Density-matrix bounds for the nitrite ion (NO₂⁻) as the N–O1 bond stretches, (8e, 7o)

The model geometry is C2v, with these bond lengths in Å: each N–O 1.25. Angle: O1–N–O2 117°. From there N–O1 is set to r = 1.1, 1.25, 1.5, 1.8, 2.1, 2.5 and 3.1 Å, the pieces moving rigidly. At each point H is the Coulomb Hamiltonian of 8 electrons in the 7 natural orbitals of a ¹A′ CASSCF/cc-pVDZ solution, with 8 inner orbitals (8 a′) kept full. This finite model is defined by its integrals in double precision, and its lower bounds say nothing about the continuum.

Orbitals at 1.25 Å (Cs labels; main atomic weights):
1 (a″): π(N–O); O 2p 53%, N 2p 47%
2 (a′): σ(N–O); O 2p 51%, N 2p 42%
3 (a′): σ(N–O); O 2p 62%, N 2p 36%
4 (a″): nonbonding π; O 2p 99%
5 (a″): π*(N–O); N 2p 52%, O 2p 45%
6 (a′): σ*(N–O); O 2p 37%, N 2s 25%, N 2p 25%
7 (a′): σ*(N–O); N 2p 50%, O 2p 32%

E(r) is H's lowest singlet eigenvalue, in millihartree (mEh) from −204.072 hartree. The correlation energy will mean its depth below the restricted Hartree–Fock solution of H that is reached from Φ, the closed-shell determinant of these orbitals with most weight in that state. How do the lower bounds hold up along this path, and do MP2 or coupled cluster fall below them?

Energy bounds are rounded outwards (lower ones down, upper ones up), and MP2, CCSD and CCSD(T) energies towards E. The bounds' gaps, and the percentages that follow, come from the printed numbers.

⟨H⟩ is linear in the one- and two-electron density matrices (the moments), so its minimum under conditions that every state obeys is a lower bound, here certified in interval arithmetic. The minimizing moments are called the optimum. With annihilators a, occupations n = a†a and their total N, ⟨B†B⟩ ≥ 0 for any linear combination B of monomials aa (D), a†a† (Q) or a†a (G). For aaa (T1) or a†aa (T2), the three-electron terms cancel in ⟨B†B + BB†⟩ ≥ 0. The moments are spin-invariant, and obey the sum rules ⟨X(N − 8)⟩ = ⟨XS_z⟩ = 0 for X = 1 or a†a.

Full CI gives the trial state Ψ (¹A′), which is numerically exact, so the gaps below are the lower bounds' own slack.
r | natural occupations | weight of Φ | correlation energy | E ≤
1.1 Å | 1.98 1.98 1.97 1.96 0.06 0.03 0.02 | 0.95 | 113 | −92.305
1.25 Å | 1.97 1.97 1.97 1.94 0.09 0.04 0.03 | 0.93 | 134 | −137.013
1.5 Å | 1.97 1.96 1.93 1.92 0.12 0.07 0.03 | 0.89 | 163 | −110.22
1.8 Å | 1.97 1.94 1.90 1.85 0.15 0.15 0.03 | 0.84 | 181 | −55.74
2.1 Å | 1.97 1.96 1.91 1.71 0.30 0.13 0.03 | 0.78 | 198 | −15.60
2.5 Å | 1.99 1.97 1.90 1.46 0.55 0.10 0.03 | 0.68 | 232 | 10.02
3.1 Å | 2.00 1.97 1.90 1.20 0.80 0.10 0.03 | 0.56 | 276 | 22.93

Lower bounds, with each gap as a share of the correlation energy:
r | DQ | DQG | DQG+T1 | DQG+T1+T2
1.1 Å | −420 (290%) | −99.72 (6.6%) | −94.86 (2.3%) | −92.778 (0.42%)
1.25 Å | −544 (304%) | −146.38 (7.0%) | −140.72 (2.8%) | −137.817 (0.60%)
1.5 Å | −638 (324%) | −123.80 (8.3%) | −116.99 (4.2%) | −112.45 (1.4%)
1.8 Å | −717 (365%) | −78.0 (12%) | −69.60 (7.7%) | −62.49 (3.7%)
2.1 Å | −736 (364%) | −41.9 (13%) | −31.33 (7.9%) | −23.32 (3.9%)
2.5 Å | −770 (336%) | −19.5 (13%) | −5.71 (6.8%) | 1.35 (3.7%)
3.1 Å | −842 (313%) | −18.6 (15%) | 2.1 (7.5%) | 6.93 (5.8%)
mean seconds | 0.08 | 0.2 | 0.3 | 2.1

Next is the DQG optimum, uncertified. An eigenvalue is the least value of a condition's mean square over B with coefficients of norm 1 (– if above −10⁻⁵). At 2.5 Å and 3.1 Å another singlet is so close that the optimum may resemble a mixture of states.
r | DQG gap | largest difference from Ψ's occupations | T1 eigenvalue | T2 eigenvalue | gap closed by T1
1.1 Å | 7.415 | 0.0069 | −0.0046 | −0.0062 | 66%
1.25 Å | 9.367 | 0.0098 | −0.0072 | −0.0094 | 60%
1.5 Å | 13.58 | 0.019 | −0.010 | −0.014 | 50%
1.8 Å | 22.26 | 0.053 | −0.017 | −0.024 | 38%
2.1 Å | 26.3 | 0.12 | −0.025 | −0.047 | 40%
2.5 Å | 29.52 | 0.38 | −0.042 | −0.070 | 47%
3.1 Å | 41.53 | 0.60 | −0.050 | −0.063 | 50%

At 1.25 Å, Ψ has the leading weights |2222000⟩ 0.929, |2220200⟩ 0.021, |2211110⟩ 0.0087 (digits are occupations of that point's natural orbitals, in order). The DQG optimum violates T1, for example on orbitals 2, 3 [σ(N–O)] and 6, 7 [σ*(N–O)]. Take B₁ = a₇↑a₂↓a₂↑ and B₂ = a₆↑a₃↑a₂↓ (braces are anticommutators).
rounded mean of | Ψ | DQG
{B₁†, B₁} = n₂↑n₂↓n₇↑ + (1−n₂↑)(1−n₂↓)(1−n₇↑) = 1 − n₂↑ − n₂↓ − n₇↑ + n₂↑n₂↓ + n₂↑n₇↑ + n₂↓n₇↑ | 0.0107 | 0.0170
{B₂†, B₂} = n₂↓n₃↑n₆↑ + (1−n₂↓)(1−n₃↑)(1−n₆↑) | 0.0076 | 0.0000
{B₁†, B₂} = −[n₂↓ + (1−n₂↓)]a†₂↑a†₇↑a₆↑a₃↑ = −a†₂↑a†₇↑a₆↑a₃↑ | 0.0085 | 0.0074
In the last column B₂ has a mean square of about zero, which by Cauchy–Schwarz leaves no room for such a cross term. For B = B₁ − 2B₂, ⟨B†B + BB†⟩ = 0.0170 + 4×0.0000 − 4×0.0074 = −0.0126, against 0.0071 in Ψ. Alone, this 2×2 block gives E ≥ −146.05, closing 3.5% of the gap.

That optimum also violates T2, for example on orbitals 2, 3 [σ(N–O)] and 6, 7 [σ*(N–O)]. Take B₁ = a†₂↓a₆↑a₃↑ and B₂ = a†₂↓a₇↑a₂↑.
rounded mean of | Ψ | DQG
{B₁†, B₁} = (1−n₂↓)n₃↑n₆↑ + n₂↓(1−n₃↑)(1−n₆↑) = n₂↓ − n₂↓n₃↑ − n₂↓n₆↑ + n₃↑n₆↑ | 0.0107 | 0.0143
{B₂†, B₂} = n₂↑(1−n₂↓)n₇↑ + (1−n₂↑)n₂↓(1−n₇↑) | 0.0075 | 0.0006
{B₁†, B₂} = [(1−n₂↓) + n₂↓]a†₃↑a†₆↑a₇↑a₂↑ = a†₃↑a†₆↑a₇↑a₂↑ | −0.0085 | −0.0074
In the last column the cross term's size exceeds the Cauchy–Schwarz limit √(0.0143×0.0006) = 0.0029. For B = B₁ + 2B₂, ⟨B†B + BB†⟩ = 0.0143 + 4×0.0006 − 4×0.0074 = −0.0129, against 0.0067 in Ψ. Alone, this 2×2 block gives E ≥ −146.22, closing 1.7% of the gap.

At 3.1 Å, where the DQG gap is largest in mEh, Ψ has the leading weights |2222000⟩ 0.557, |2220200⟩ 0.374, |2202020⟩ 0.023. The DQG optimum violates T1, for example on orbitals 3 [π(N–O2)] and 6 [π*(N–O2)]. For B = a₆↓a₆↑a₃↑, {B†, B} = n₃↑n₆↑n₆↓ + (1−n₃↑)(1−n₆↑)(1−n₆↓) = 1 − n₃↑ − n₆↑ − n₆↓ + n₃↑n₆↑ + n₃↑n₆↓ + n₆↑n₆↓ has the rounded mean 0.000 in Ψ, but −0.018 in that optimum. Alone, this inequality gives E ≥ −16.7, closing 4.6% of the gap.

That optimum also violates T2, for example on orbitals 3 [π(N–O2)], 4 [σ(N–O1)], 5 [σ*(N–O1)] and 6 [π*(N–O2)]. Take B₁ = a†₄↓a₆↑a₃↑ and B₂ = a†₅↓a₆↑a₃↑.
rounded mean of | Ψ | DQG
{B₁†, B₁} = n₃↑(1−n₄↓)n₆↑ + (1−n₃↑)n₄↓(1−n₆↑) = n₄↓ − n₃↑n₄↓ + n₃↑n₆↑ − n₄↓n₆↑ | 0.001 | 0.037
{B₂†, B₂} = n₃↑(1−n₅↓)n₆↑ + (1−n₃↑)n₅↓(1−n₆↑) | 0.001 | 0.019
{B₁†, B₂} = −[n₃↑n₆↑ − (1−n₃↑)(1−n₆↑)]a†₅↓a₄↓ = (1 − n₃↑ − n₆↑)a†₅↓a₄↓ | 0.000 | 0.056
In the last column the cross term's size exceeds the Cauchy–Schwarz limit √(0.037×0.019) = 0.027. For B = B₁ − B₂, ⟨B†B + BB†⟩ = 0.037 + 0.019 − 2×0.056 = −0.056, against 0.002 in Ψ. Alone, this 2×2 block gives E ≥ −18.4, closing 0.5% of the gap.

MP2, CCSD (iterated from the CISD amplitudes) and CCSD(T) are floating-point values for the same H, on the restricted Hartree–Fock solution that Φ relaxes to. A ? means that the printed bounds do not decide. Unmarked values lie above E.
r | HOMO–LUMO gap (hartree) | MP2 | CCSD | CCSD(T)
1.1 Å | 0.74 | −73.6 | −89.4 | −91.65
1.25 Å | 0.66 | −115.9 | −132.4 | −135.93
1.5 Å | 0.57 | −79.3 | −102.5 | −108.26
1.8 Å | 0.55 | −1.2 | −48.3 | −52.9
2.1 Å | 0.47 | 44.3 | −11.8 | −14.26
2.5 Å | 0.33 | 84.4 | 11.95 | 8.42 ?
3.1 Å | 0.22 | 107.5 | 24.04 | 15.2 ?
None of the values shown falls below a lower bound.

One point's lower bound and another's upper bound enclose E(3.1 Å) − E(1.25 Å), which the trial energies put at 159.943.
conditions | at least | at most | width over that
DQG | −18.6 − (−137.013) = 118.413 | 22.93 − (−146.38) = 169.31 | 32%
DQG+T1 | 2.1 − (−137.013) = 139.113 | 22.93 − (−140.72) = 163.65 | 15%
DQG+T1+T2 | 6.93 − (−137.013) = 143.943 | 22.93 − (−137.817) = 160.747 | 11%
DQG proves that 1.25 Å is the lowest of these points in this orbital space, whereas DQ cannot rule out 1.1 Å, 1.5 Å, 1.8 Å, 2.1 Å, 2.5 Å or 3.1 Å.